Is there a complete gap above band 1 of a hexagonal lattice with space group P6/m?

An atom in the infinite continuum has H = −∇² + V with

V = −1.5 [cos x + cos y + cos(x − y)] cos z − [cos(3x − y) + cos(2x − 3y) + cos(x + 2y)].

The coordinates are the phases bᵢ·r of the cell's reciprocal basis, so ∇² = ∂x² + ∂x∂y + ∂y² + 1.5∂z², with energies in units of ħ²b₁²/2m. Reciprocal vectors G = (h, j, l) have integer entries, and |G|² = h² + hj + j² + 1.5l². Bound Δ = min E₂(k) − max E₁(k), over the whole Brillouin zone of the primitive cell.

Bounds are rounded outwards (lower ones down, upper ones up), and squared distances are rounded up. Percentages and bounds on Δ come from the printed numbers, unless marked “before rounding” or “by slope”.

Term by term, V ≥ v = −(1.5×3 + 1×3) = −7.5. Treated as separate oscillators (uncertified), the wells give Δ ≈ 2.2.

well at (in units of π) | per primitive cell | V | curvatures κ | quanta √(2κ) | lowest level
(0, 0, 0) | 1 | −7.50 | 6.75, 12.8, 12.8 | 3.67, 5.06, 5.06 | −0.61
(0.31, 0.91, 1) | 6 | −3.92 | 1.60, 9.74, 11.3 | 1.79, 4.41, 4.75 | 1.56

Symmetry and time reversal leave 1/12 of the zone, a polyhedron with corners Γ = (0, 0, 0), K′ = (2/3, −1/3, 0), K = (1/3, 1/3, 0), A = (0, 0, 1/2), H′ = (2/3, −1/3, 1/2) and H = (1/3, 1/3, 1/2), where |k|² ≤ 17/24. Plane waves up to a cutoff give upper bounds. On the rest H(k) ≥ d(G) = (|G| − |k|max)² − 7.5. If every d exceeds −0.1, subtracting Σ V|G⟩⟨G|V/(d + 0.1) over them (Schur) gives a lower matrix, whose levels below −0.1 are lower bounds at every k. Where a coarse search puts the edges, the two matrices give:

G² up to | waves | least d | E₁ at H′ | E₂ at Γ
3 | 27 | (√4 − 0.842)² − 7.5 ≈ −6.2 | ≤ −0.65, no lower bound | ≤ −0.07, no lower bound
6 | 59 | (√7 − 0.842)² − 7.5 ≈ −4.2 | ≤ −1.11, no lower bound | ≤ −0.20, no lower bound
10.5 | 149 | (√12 − 0.842)² − 7.5 ≈ −0.6 | ≤ −1.58, no lower bound | ≤ −0.40, no lower bound
16.5 | 271 | (√17.5 − 0.842)² − 7.5 ≈ 3.7 | [−1.782, −1.690] | [−0.434, −0.422]
22.5 | 451 | (√24 − 0.842)² − 7.5 ≈ 9.0 | [−1.7234, −1.7158] | [−0.4264, −0.4253]

With 451 waves, the symmetry points and corners show that Δ ≤ −0.42 + 1.73 = 1.31:

k | levels for V = 0 | E₁ | E₂
Γ | 0, 1 (×6) | [−1.73, −1.72] | [−0.43, −0.42]
M = (1/2, 0, 0) | 1/4 (×2) | [−1.73, −1.72] | [−0.35, −0.34]
K′ | 1/3 (×3) | [−1.73, −1.72] | [−0.28, −0.27]
A | 3/8 (×2) | [−1.73, −1.71] | [−0.36, −0.35]
L = (1/2, 0, 1/2) | 5/8 (×4) | [−1.73, −1.71] | [−0.23, −0.22]
H′ | 17/24 (×6) | [−1.73, −1.71] | [−0.16, −0.15]

In between, use that H(k) − |k|² is affine in k. Cut the domain into eight cells and freeze the lowest state of each centre. Its energy is at least E₁ and convex in k, so the corners prove E₁ ≤ −1.50:

corners (worst 6 cells) | top Ritz value there
(1/3, −1/6, 1/4), K′, H′, H | −1.67, −1.54, −1.62, −1.50
(1/6, 1/6, 1/4), K′, K, H | −1.67, −1.51, −1.63, −1.53
(1/6, 1/6, 1/4), K′, (1/3, −1/6, 1/4), H | −1.68, −1.53, −1.68, −1.52
(1/3, −1/6, 1/4), A, H′, H | −1.65, −1.61, −1.61, −1.56
Γ, K′, K, (1/6, 1/6, 1/4) | −1.62, −1.57, −1.61, −1.65
(1/6, 1/6, 1/4), A, (1/3, −1/6, 1/4), H | −1.69, −1.62, −1.65, −1.58

For E₂, cut the domain afresh, and in each cell add to the lower matrix a large multiple of the projector on the centre's lowest state. That has rank one, so the least eigenvalue μ is still at most E₂. For any point c, μ − |k − c|² is concave in k, so its least value at the corners bounds the whole cell. With rounded entries this gives E₂ ≥ −0.50:

corners (worst 6 cells) | μ there | c | squared distance to c | least difference
Γ, A, (1/3, −1/6, 1/4), (1/6, 1/6, 1/4) | −0.43, −0.36, −0.35, −0.35 | (0, 0, 0.2) | 0.06, 0.14, 0.09, 0.09 | −0.50
Γ, K′, K, (1/6, 1/6, 1/4) | −0.43, −0.30, −0.29, −0.35 | (0.2, −0.01, 0) | 0.04, 0.18, 0.19, 0.13 | −0.48
Γ, K′, (1/3, −1/6, 1/4), (1/6, 1/6, 1/4) | −0.43, −0.30, −0.35, −0.35 | (0.2, −0.06, 0.04) | 0.04, 0.17, 0.09, 0.12 | −0.47
(1/6, 1/6, 1/4), K′, K, H | −0.35, −0.29, −0.29, −0.16 | (0.44, 0, 0.16) | 0.07, 0.13, 0.13, 0.27 | −0.43
(1/3, −1/6, 1/4), K′, H′, H | −0.35, −0.29, −0.16, −0.16 | (0.51, −0.07, 0.21) | 0.07, 0.12, 0.18, 0.25 | −0.42
(1/6, 1/6, 1/4), K′, (1/3, −1/6, 1/4), H | −0.35, −0.29, −0.35, −0.16 | (0.44, −0.03, 0.19) | 0.07, 0.13, 0.06, 0.25 | −0.42

Conversely, E₁ ≥ −1.7234 at H′ and E₂ ≤ −0.4253 at Γ, so Δ ≤ 1.2981. The slack is the distance to that, as a share of its size. Now bisect the worst cell repeatedly, each half keeping its parent's bound if that is better. Here the corner values and distances aren't rounded. For comparison, the last column uses only that √(E + 7.5) has slope at most 1 in k, with at least as many cells.

cells | max E₁ ≤ | min E₂ ≥ | Δ ≥ | slack | time | Δ ≥, by slope
3 + 3 | −1.44 | −0.51 | 0.93 | 28% | 0.4 s | −3.95
8 + 8 | −1.50 | −0.50 | 1.00 | 23% | 1.5 s | −3.31
40 + 40 | −1.643 | −0.429 | 1.214 | 6.5% | 8.8 s | −1.37
200 + 40 | −1.692 | −0.429 | 1.263 | 2.7% | 15 s | −0.29
800 + 40 | −1.709 | −0.429 | 1.280 | 1.4% | 35 s | 0.37

So 1.280 ≤ Δ ≤ 1.2981, and the gap is complete. Before rounding, the cutoff's uncertainty in the two levels behind the upper bound makes up 50% of this interval. Discarding the cells whose bounds rule them out puts the minimum within 0.16 of Γ, up to symmetry. The oscillator estimate is about 1.7 times the gap.

The same proof at other depths gives:

V scaled by | max E₁ | min E₂ | Δ
0.25 | [0.42, 0.43] | [0.20, 0.21] | [−0.23, −0.21]
0.5 | [−0.08, −0.06] | [0.08, 0.09] | [0.14, 0.17]
0.75 | [−0.81, −0.79] | [−0.14, −0.12] | [0.65, 0.69]
1 | [−1.7234, −1.709] | [−0.429, −0.4253] | [1.280, 1.2981]

The gap opens between 0.25 and 0.5 times this depth.